An off-centre donor in a parabolic dot and a magnetic field

The confinement has ω_x = 0.25, ω_y = 0.25 and ω_z = 0.25, and B = 1 lies along z. In effective atomic units and without spin, H = ½(p + A)² + 0.03125x² + 0.03125y² + 0.03125(z − 2)² − 1/r, with A = (−½y, ½x, 0). Enclose E, the lowest level with L_z = m = −3, in the 3D continuum.

Bounds, including intermediate ones, are rounded outwards (lower ones down, upper ones up), and each ε up to which W ≥ 0 is proved is rounded down. Gaps and percentages come from the printed numbers.

In this sector H = H₀ − 1/r with H₀ = ½p² + (5/32)ρ² + 0.03125z² − 0.125z − 1.375, where ρ² = x² + y². Its transverse frequency is 0.55902. Its spectrum in the sector starts at E₀ = 4·0.55902 + 0.5·0.25 − 1.5 ≈ 0.8611.

Dropping the harmonic terms leaves the Coulomb level n = 4, so E ≥ −1/32 − 1.5. By the diamagnetic inequality, 0.395(p + A)² − 1/r ≥ −0.5/0.79. The rest of H is at least 0.3638, so E ≥ −0.2692. The tangent (5/32)ρ² ≥ 1.6083 − 4.13875/ρ² turns |m| = 3 into 0.85 and n into 1.85, so dropping the well in z, E ≥ −0.0378. Giving 0.075p² to the attraction puts its level n = 4 at −0.03125/0.15. Then H₀ − 0.075p² starts at 2.36107·√0.85 − 1.5 ≥ 0.6767. Together, E ≥ 0.4683. From above, the trial function r³ e^(−λr) with nℓ = 4f has ⟨H⟩ = 0.5λ² − 0.25λ − 1.375 + (205/64)/λ², and λ = 1.7 gives E ≤ 0.7534.

To prove E ≥ ε, show that H − ε has no negative eigenvalue. For a share t of the kinetic energy, write H − ε = [t(p² + λ²)/2 − 1/r] + W. The bracket is diagonal in the Sturmians, which are Coulomb functions with the common exponent λ and ⟨1/r⟩ = 1. Its entries are tλn − 1, with n = radial nodes + ℓ + 1, so only the first few are negative. If W ≥ 0, then W ≥ WP(PWP)⁻¹PW for any projector P (Aronszajn), and with P on a few Sturmians that leaves a finite matrix. For one function φ, with w = ⟨s, Wφ⟩ on each Sturmian s, the determinant changes sign, so that one negative eigenvalue is lifted, if ⟨φ, Wφ⟩ + Σw²/(tλn − 1) < 0. Sturmians left out of a table have w = 0.

Take t = 0.128, λ = 1.8 and ε = 0.497. Then H₀ − 0.064p² starts at 2.36107·√0.872 − 1.5 ≥ 0.70478. That is at least ε + tλ²/2 = 0.70436, so W ≥ 0. For the single Sturmian φ with nℓ = 4f,
  Wφ = [6.2784/r − 3.492 + (5/32)ρ² + 0.03125z² − 0.125z]φ.
The table has each operator's element between s and φ at λ = 1. By scaling, w is their sum with the weights −3.492/1.8 = −1.94, 0.15625/1.8³ ≈ 0.026792, 0.03125/1.8³ ≈ 0.0053584 and −0.125/1.8² ≈ −0.038580, plus 6.2784 for s = φ.
s (nℓ) | overlap | ρ² | z² | z | w | tλn − 1 | w²/(tλn − 1)
4f | 4 | 80 | 10 | 0 | 0.7153 | −0.0784 | −6.526
5f | −√2 | −60√2 | −15√2/2 | 0 | 0.4134 | 0.152 | 1.124
5g | 0 | 0 | 0 | 5√2 | −0.2728 | 0.152 | 0.4896
6f | 0 | 40 | 5 | 0 | 1.098 | 0.3824 | 3.153
6g | 0 | 0 | 0 | −√5 | 0.08627 | 0.3824 | 0.01946
6h | 0 | −8√5 | 8√5 | 0 | −0.3834 | 0.3824 | 0.3844
7f | 0 | −4√30/3 | −√30/6 | 0 | −0.2006 | 0.6128 | 0.06567
7h | 0 | 4√15/3 | −4√15/3 | 0 | 0.1107 | 0.6128 | 0.02000
The last column and ⟨φ, Wφ⟩ = 0.7153 add up to −0.55 < 0. That lifts the bracket's only negative entry, so E ≥ 0.497.

Now P takes all Sturmians with n ≤ N. The upper bound is Rayleigh–Ritz's in the same shells, with its own λ, and both are checked in interval arithmetic.
N | functions | λ | t | lower | upper | gap/binding | seconds, given λ
4 | 1 | 1.8 | 0.128 | 0.497 | 0.76 | 0.80 | 0.03
5 | 3 | 2.3 | 0.091 | 0.507 | 0.66 | 0.46 | 0.03
6 | 6 | 1.9 | 0.1134 | 0.518 | 0.589 | 0.22 | 0.04
8 | 15 | 2.5 | 0.0772 | 0.5267 | 0.546 | 0.058 | 0.02
10 | 28 | 2.5 | 0.0764 | 0.53010 | 0.5338 | 0.011 | 0.02
13 | 55 | 2.5 | 0.07626 | 0.530942 | 0.53112 | 5.4e-4 | 0.03
17 | 105 | 3 | 0.05792 | 0.5309761 | 0.5309843 | 2.5e-5 | 0.1
23 | 210 | 3 | 0.057 | 0.530982246 | 0.530982276 | 9.1e-8 | 0.09
With E₀ ≈ 0.8610679775, the binding energy obeys 0.330085701 ≤ E₀ − E ≤ 0.330085732, and relative gaps use its lower end. The earlier lower bounds fall short of the best upper one by 625% (free atom), 242% (diamagnetic inequality), 172% (tangent), 19% (shared kinetic energy) and 10% (one-function projection).

Keeping only the lowest angular momenta, at N = 17 and the same λ, with t searched afresh:
max ℓ | its weight in ψ at N = 23 (uncertified) | lower | upper
3 | 0.6781 | 0.479 | 0.65
4 | 0.1659 | 0.513 | 0.608
5 | 0.1001 | 0.5261 | 0.565
6 | 0.0341 | 0.5288 | 0.549
7 | 0.0143 | 0.53037 | 0.5389

At N = 17 and λ = 3, a small t leaves more Sturmians with tλn < 1, and a large t makes W ≥ 0 fail sooner:
t | 1/(tλ) | W ≥ 0 is proved up to ε = | lower
0.006 | 55.6 | 0.8269 | none found
0.01 | 33.3 | 0.8042 | none found
0.03 | 11.1 | 0.6903 | 0.530888
0.05792 | 5.76 | 0.5310 | 0.5309761
0.11 | 3.03 | 0.2324 | 0.232

The best Ritz function's moments (uncertified), with the first trial's in brackets, are ⟨1/r⟩ ≈ 0.350 (0.425), ⟨ρ²⟩ ≈ 6.75 (6.92), ⟨z²⟩ ≈ 3.56 (0.865) and ⟨z⟩ ≈ 1.34 (0).

Other levels, bounded the same way:
sector | level | lower | upper | level − E ≥ | ≤
m = 0 | 1 | −0.16630 | −0.16627 | −0.69729 | −0.69725
m = −1 | 1 | 0.26305 | 0.26306 | −0.26794 | −0.26792
m = −2 | 1 | 0.42113 | 0.42114 | −0.10986 | −0.10984

The sector's lowest level of H + gz is concave in g, and its slope is the mean ⟨z⟩. So the chords between lower bounds at ±g and E ≤ 0.530982276 enclose that mean.
g | lower at g | lower at −g | mean ≥ | ≤
0.04 | 0.575042300 | 0.466933601 | 1.10 | 1.61
0.004 | 0.536244140 | 0.525521117 | 1.315 | 1.366
0.0004 | 0.531517357 | 0.530445143 | 1.3377 | 1.3429